One biased qubit and two modes with transverse coupling

With Pauli matrices X, Y, Z and untruncated oscillators a and b, in units of a's quantum,
H = 0.1X + 0.5Z + a†a + 2b†b + 0.6X(a + a†) + 0.6X(b + b†).
Bound the ground energy E from below, by sums of squares and by constraints on the ground state's moments.

Bounds are rounded outwards (lower ones down, upper ones up). Gaps and percentages come from the printed numbers, unless stated otherwise.

H is real. A Ritz state with up to 8 quanta gives E ≤ −0.85400945, which is S ≈ 0.344 below the uncoupled level at −0.510. Dropping the squares A†A with A = 0.6X + a and 2A†A with A = 0.3X + b leaves −0.54 + 0.1X + 0.5Z, so E ≥ −1.0500, a gap of 0.57 S.

Any other squares A†A may be dropped too, if what remains acts on the qubit alone. Letting A combine a, a†, b, b† and qubit operators of the same symmetry gives −0.8857, closing 84% of that gap. Further terms in A, the best pair first, with the runners-up in brackets:
Za and Za†: −0.8649, 94% closed (in their place, the pair with Zb would reach about −0.8756 and that with Xa −0.8847).
Zb and Zb†: −0.8607, 97% closed (in their place, the pair with iYa would reach about −0.8618 and that with Xb −0.8634).
Xa and Xa†: −0.8589, 98% closed (in their place, the pair with iYa would reach about −0.8589 and that with Xb −0.8603).
Xb and Xb†: −0.8576, 98% closed (in their place, the pair with iYa would reach about −0.8580 and that with iYb −0.8587).

Pruned and rounded, such a certificate is H = R + Σ Qᵢⱼvᵢ†vⱼ, with Q positive semidefinite and given by its lower triangle:
v = (X, iY, Z, a, a†, b, b†, Za, Za†),
Q = [0.384; −0.267, 0.408; −0.041, 0.05, 0.023; 0.101, 0.004, 0.019, 0.258; 0.051, −0.059, −0.019, −0.011, 0.018; 0.541, −0.072, 0.019, −0.018, 0.005, 1.979; 0.059, −0.072, −0.019, −0.005, 0.018, 0, 0.021; −0.112, 0.384, −0.019, 0.017, −0.006, 0.019, −0.02, 0.705; −0.049, 0.064, 0.019, 0.006, −0.017, 0.02, −0.019, 0.011, 0.019].
Expanding reproduces H's terms with oscillators, for example:
Xa: 0.101 + 0.051 + 0.384 + 0.064 = 0.6
Xb: 0.541 + 0.059 = 0.6
a†a: 0.258 + 0.018 + 0.705 + 0.019 = 1
b†b: 1.979 + 0.021 = 2
a: −0.019 + 0.019 = 0
iYa: 0.112 − 0.049 − 0.004 − 0.059 = 0
Za: 0.019 − 0.019 = 0
iYb: 0.072 − 0.072 = 0
Zb: 0.019 − 0.019 = 0
a²: −0.011 + 0.011 = 0
What remains is R = −0.873, so E ≥ −0.873. This short version closes 90% of the first gap.

Allowing every A that is linear in the oscillators is the same as minimizing ⟨H⟩ over moments of degree 2 with all ⟨A†A⟩ ≥ 0, and gives −0.8576. An eigenstate also has ⟨[H, O]⟩ = 0, which that optimum violates. Of the most violated cases, these four gain most, with shares from unrounded bounds:
[H, Xa] = −0.6 − Xa + iYa has the mean 0.016. Imposed alone, it closes 5.2% of what is left.
[H, iYa] = −0.6Z + Xa − iYa − 0.2Za − 1.2(Za² + Za†a + Zab + Zb†a) has the mean 0.020. Imposed alone, it closes 1.5% of what is left.
[H, Za] = −0.6iY − 0.2iYa − Za − 1.2i(Ya² + Ya†a + Yab + Yb†a) has the mean 0.010. Imposed alone, it closes 1.1% of what is left.
[H, Xb] = −0.6 − 2Xb + iYb has the mean 0.0094. Imposed alone, it closes under 1% of what is left.
A ground state has ⟨O†[H, O]⟩ ≥ 0 as well, since O cannot lower its energy. The cases that limit the fourth moments are
O = a²: ⟨1.2Xa†²a + 2a†²a²⟩ ≤ 0.
O = ab: ⟨0.6(Xa†b†a + Xa†b†b) + 3a†b†ab⟩ ≤ 0.
O = b²: ⟨1.2Xb†²b + 4b†²b²⟩ ≤ 0.

In the table O runs over the products whose commutator fits the degree, and ⟨Oᵢ†[H, Oⱼ]⟩ is a positive matrix.
constraints | moments | lower bound | gap/S | time
degree 2: squares | 32 | −0.8576 | 0.010 | 10 ms
and [H, O] | 32 | −0.8564 | 0.0069 | 20 ms
and O†[H, O] | 32 | −0.8564 | 0.0069 | 30 ms
degree 4: squares alone | 145 | −0.8576 | 0.010 | 80 ms
and O†[H, O] for O = a², ab, b² | 145 | −0.854052 | 1.2e-4 | 60 ms
and [H, O] | 145 | −0.854035 | 7.4e-5 | 80 ms
and O†[H, O] | 145 | −0.85400947* | 5.8e-8 | 0.2 s
*Proved, but the solver was too inaccurate to tell whether these constraints give more.
Squares of degree 4 alone gain nothing, as their quartic terms cannot cancel. The solver's residuals are bounded with the ground state's ‖aᵏψ‖ ≤ 0.6ᵏ and ‖bᵏψ‖ ≤ 0.3ᵏ, which follow from taking those powers for O. Maximizing ⟨H⟩ under the last row's constraints gives E ≤ −0.8540094 with no trial state.

With ⟨H⟩ held below the Ritz bound, the sixth row encloses these moments of the equal mixture of ground states:
moment | first row's optimum (uncertified) | proved
⟨X⟩ | −0.382 | [−0.3961, −0.3956]
⟨Z⟩ | −0.678 | [−0.6794, −0.6792]
⟨Xa⟩ | −0.417 | [−0.4050, −0.4048]
⟨Xb⟩ | −0.240 | [−0.2362, −0.2361]
⟨a²⟩ | 0.250 | [0.2429, 0.2430]
⟨a†a⟩ | 0.188 | [0.1785, 0.1786]
⟨b†b⟩ | 0.060 | [0.0579, 0.0581]